Building Bazley's bound for ¹A′, ³A′ and ³A″ in LiHeH⁴⁺ (triangle with sides R and 3R/2 at 120°, R = 1.25 bohr)

Two electrons move in the continuum around fixed nuclei: Li is a distance R from He and H is 3R/2 from it, at an angle of 120°, where R = 1.25. In atomic units Ĥ = h₁ + h₂ + 1/r₁₂, with h = −∇²/2 − 3/r_Li − 2/r_He − 1/r_H. Energies omit the nuclear repulsion, 6/1.25 + 2/1.875 + 3/2.724 ≈ 6.968. The point group is Cs, with Li at (0.83, 0, 0), He at (−0.35, −0.41, 0) and H at (−1.77, 0.82, 0). In each of the sectors ¹A′ (totally symmetric), ³A′ and ³A″ (transforming like z), the levels are E₀ ≤ E₁ ≤ …, with each multiplet counted once. Which configurations carry the lower bound on E₀?

Bounds are rounded outwards (lower ones down, upper ones up). Gaps and percentages come from the printed numbers.

The states of h below −1.41 are counted by the eigenvalues above 1 of its Birman–Schwinger kernel. Expanding that in 1518 Sturmians, with a bound on the rest, shows that eigenvalue number 14 is at most 0.975, so there are only 13: 9×a′ + 4×a″. Gaussian orbitals |i⟩ approximate those, and 6×a′ + 2×a″ more, marked °, allow for correlation. Bounds on their residuals prove h ≥ Σ eᵢ|i⟩⟨i| − 1.41(1 − P), where P projects on all 21. These are the main ones used below, with their radius about the centre of charge, their mean inverse distance from each kind of centre (which shows where they sit) and their e:

orbital | √⟨r²⟩ | ⟨1/r_Li⟩ | ⟨1/r_He⟩ | ⟨1/r_H⟩ | e
1a′ | 0.936 | 2.85 | 0.94 | 0.38 | −6.568
2a′ | 0.944 | 1.09 | 2.08 | 0.52 | −4.547
3a′ | 1.50 | 0.77 | 0.78 | 0.63 | −2.913
1a″ | 1.46 | 0.86 | 0.78 | 0.41 | −2.816
4a′ | 2.0 | 0.67 | 0.67 | 0.70 | −2.471
5a′ | 2.0 | 0.78 | 0.53 | 0.63 | −2.268
6a′ | 1.9 | 0.73 | 0.77 | 0.48 | −2.039
2a″ | 2.1 | 0.59 | 0.59 | 0.47 | −1.859
4a″ | 3.0 | 0.45 | 0.44 | 0.30 | −1.462
10a′° | 1.7 | 1.18 | 0.94 | 0.54 | −1.224
11a′° | 2.0 | 0.92 | 0.84 | 1.27 | −1.110
12a′° | 1.9 | 1.72 | 0.80 | 0.88 | −0.926
13a′° | 1.8 | 1.21 | 1.11 | 0.47 | −0.877
5a″° | 1.8 | 1.17 | 0.88 | 0.41 | −0.743
14a′° | 1.9 | 1.28 | 1.11 | 0.51 | −0.548
6a″° | 2.1 | 0.92 | 0.91 | 0.38 | −0.407

Without repulsion a configuration has its bare energy, the sum of its e. A state with an electron outside P is only known to lie above −6.568 − 1.41 = −7.978, a ceiling on every bound from these orbitals. Bazley's projection restores part of the repulsion: by Cauchy–Schwarz, 1/r₁₂ is at least the operator that is (Q r₁₂ Q)⁻¹ on a set Q of configurations and 0 elsewhere, so that replacement lowers every level. A bound is set either by an eigenvalue of the matrix inside Q or by something left outside. Q starts from the lowest configuration. Each later step adds the lowest one outside if that holds the bound down, and otherwise the one that gains most at that step. The first few give a certificate: with their bare energies D on a diagonal and a rounded matrix M ≥ Q r₁₂ Q, completing squares in D + M⁻¹ − x leaves as many negative ones as there are eigenvalues below x. That is done with the exact M⁻¹ and shown rounded, without terms under 0.0005, and rounding M and x can leave it a little below the table's row for the same configurations. The conclusions use each table's last row, and not these short certificates.

¹A′ has 15·16/2 (a′⊗a′) + 6·7/2 (a″⊗a″) = 141 configurations. From above, 256 correlated Gaussians give −11.5410, which leaves 1.5950 to recover from bare (1a′)².

added to Q | its bare energy | bound set by | E₀ ≥ | recovered
(1a′)² | −6.568 − 6.568 = −13.136 | Q's matrix | −11.852 | 80.5%
1a′ 2a′ | −6.568 − 4.547 = −11.115 | Q's matrix | −11.825 | 82.2%
1a′ 5a′ | −6.568 − 2.268 = −8.836 | Q's matrix | −11.806 | 83.4%
1a′ 12a′° | −6.568 − 0.926 = −7.494 | Q's matrix | −11.789 | 84.5%
1a′ 11a′° | −6.568 − 1.110 = −7.678 | Q's matrix | −11.776 | 85.3%
1a′ 4a′ | −6.568 − 2.471 = −9.039 | Q's matrix | −11.762 | 86.1%
1a′ 14a′° | −6.568 − 0.548 = −7.116 | Q's matrix | −11.749 | 87.0%
all 141 |  | Q's matrix | −11.666 | 92.2%

For the first three, with x = −11.808:

rows of M | rows of M⁻¹, to four decimals | diagonal of D + M⁻¹ − x
0.779  −0.203  −0.152 | 1.3699  0.2423  0.1182 | 0.0419
−0.203  1.207  −0.122 | 0.2423  0.8765  0.0715 | 1.5695
−0.152  −0.122  2.012 | 0.1182  0.0715  0.5103 | 3.4823

The quadratic form is about 3.482(v₃ + 0.034v₁ + 0.021v₂)² + 1.568(v₂ + 0.153v₁)² + 0.0012v₁². Outside Q nothing is below 1a′ 3a′ at −9.481, so E₀ ≥ −11.808, against the table's −11.806.

³A′ has 15·14/2 (a′⊗a′) + 6·5/2 (a″⊗a″) = 120 configurations. From above, 256 correlated Gaussians give −10.3332, which leaves 0.7818 to recover from bare 1a′ 2a′.

added to Q | its bare energy | bound set by | E₀ ≥ | recovered
1a′ 2a′ | −6.568 − 4.547 = −11.115 | Q's matrix | −10.417 | 89.3%
2a′ 4a′ | −4.547 − 2.471 = −7.018 | Q's matrix | −10.411 | 90.0%
2a′ 10a′° | −4.547 − 1.224 = −5.771 | Q's matrix | −10.405 | 90.8%
2a′ 6a′ | −4.547 − 2.039 = −6.586 | Q's matrix | −10.399 | 91.6%
1a′ 4a′ | −6.568 − 2.471 = −9.039 | Q's matrix | −10.394 | 92.2%
1a′ 10a′° | −6.568 − 1.224 = −7.792 | Q's matrix | −10.387 | 93.1%
2a′ 13a′° | −4.547 − 0.877 = −5.424 | Q's matrix | −10.382 | 93.8%
all 120 |  | Q's matrix | −10.356 | 97.1%

For the first three, with x = −10.406:

rows of M | rows of M⁻¹, to four decimals | diagonal of D + M⁻¹ − x
1.433  −0.164  −0.126 | 0.7117  0.0694  0.0668 | 0.0027
−0.164  2.056  −0.389 | 0.0694  0.5146  0.1196 | 3.9026
−0.126  −0.389  1.746 | 0.0668  0.1196  0.6042 | 5.2392

The quadratic form is about 5.239(v₃ + 0.013v₁ + 0.023v₂)² + 3.900(v₂ + 0.017v₁)² + 0.0006v₁². Outside Q nothing is below 1a′ 3a′ at −9.481, so E₀ ≥ −10.406, against the table's −10.405.

³A″ has 15·6 (a′⊗a″) = 90 configurations. From above, 256 correlated Gaussians give −8.6517, which leaves 0.7323 to recover from bare 1a′ 1a″.

added to Q | its bare energy | bound set by | E₀ ≥ | recovered
1a′ 1a″ | −6.568 − 2.816 = −9.384 | Q's matrix | −8.733 | 88.9%
1a′ 4a″ | −6.568 − 1.462 = −8.030 | Q's matrix | −8.721 | 90.5%
1a′ 6a″° | −6.568 − 0.407 = −6.975 | Q's matrix | −8.711 | 91.9%
1a′ 2a″ | −6.568 − 1.859 = −8.427 | Q's matrix | −8.707 | 92.4%
1a′ 5a″° | −6.568 − 0.743 = −7.311 | Q's matrix | −8.703 | 93.0%
1a″ 5a′ | −2.816 − 2.268 = −5.084 | Q's matrix | −8.700 | 93.4%
2a′ 2a″ | −4.547 − 1.859 = −6.406 | Q's matrix | −8.697 | 93.8%
all 90 |  | Q's matrix | −8.675 | 96.8%

For the first three, with x = −8.712:

rows of M | rows of M⁻¹, to four decimals | diagonal of D + M⁻¹ − x
1.535  −0.340  −0.179 | 0.6876  0.1077  0.1056 | 0.0156
−0.340  2.861  −0.704 | 0.1077  0.4018  0.1604 | 1.0838
−0.179  −0.704  1.884 | 0.1056  0.1604  0.6007 | 2.3377

The quadratic form is about 2.338(v₃ + 0.045v₁ + 0.069v₂)² + 1.073(v₂ + 0.094v₁)² + 0.0015v₁². Outside Q nothing is below 1a′ 2a″ at −8.427, so E₀ ≥ −8.712, against the table's −8.711.

Taking out of the full Q every configuration with an orbital of one symmetry lowers the bounds by:

orbitals | ¹A′ | ³A′ | ³A″
a′ | 1.470 (to bare (1a′)²) | 0.759 (to bare 1a′ 2a′) | 0.709 (to bare 1a′ 1a″)
a″ | 0.016 | 0.003 | 0.709 (to bare 1a′ 1a″)

The full bounds took 7.9 s. In the vector that attains each (uncertified), the slack comes from the projected repulsion and from replacing h by e. Those two parts reach from the unrounded bound up to that vector's own true energy, and so need not add up to the gap to the Gaussians' upper bound. That gap is also given relative to the ionization energy (the ion's ground energy, from a separate trial function, less this level's upper bound: −6.560 + 11.541 = 4.981 for ¹A′, −6.560 + 10.333 = 3.773 for ³A′, −6.560 + 8.651 = 2.091 for ³A″).

sector | leading weights | true − projected repulsion | ⟨h₁ + h₂⟩ − bare | gap
¹A′ | (1a′)² 0.959, 1a′ 2a′ 0.030, 1a′ 5a′ 0.0028 | 1.4812 − 1.3587 = 0.1225 | 0.0209 | 0.1250 (2.5%)
³A′ | 1a′ 2a′ 0.994, 1a′ 4a′ 0.0015 | 0.7521 − 0.7424 = 0.0097 | 0.0144 | 0.0228 (0.60%)
³A″ | 1a′ 1a″ 0.971, 1a′ 2a″ 0.013, 1a′ 4a″ 0.010 | 0.6847 − 0.6700 = 0.0147 | 0.0133 | 0.0233 (1.1%)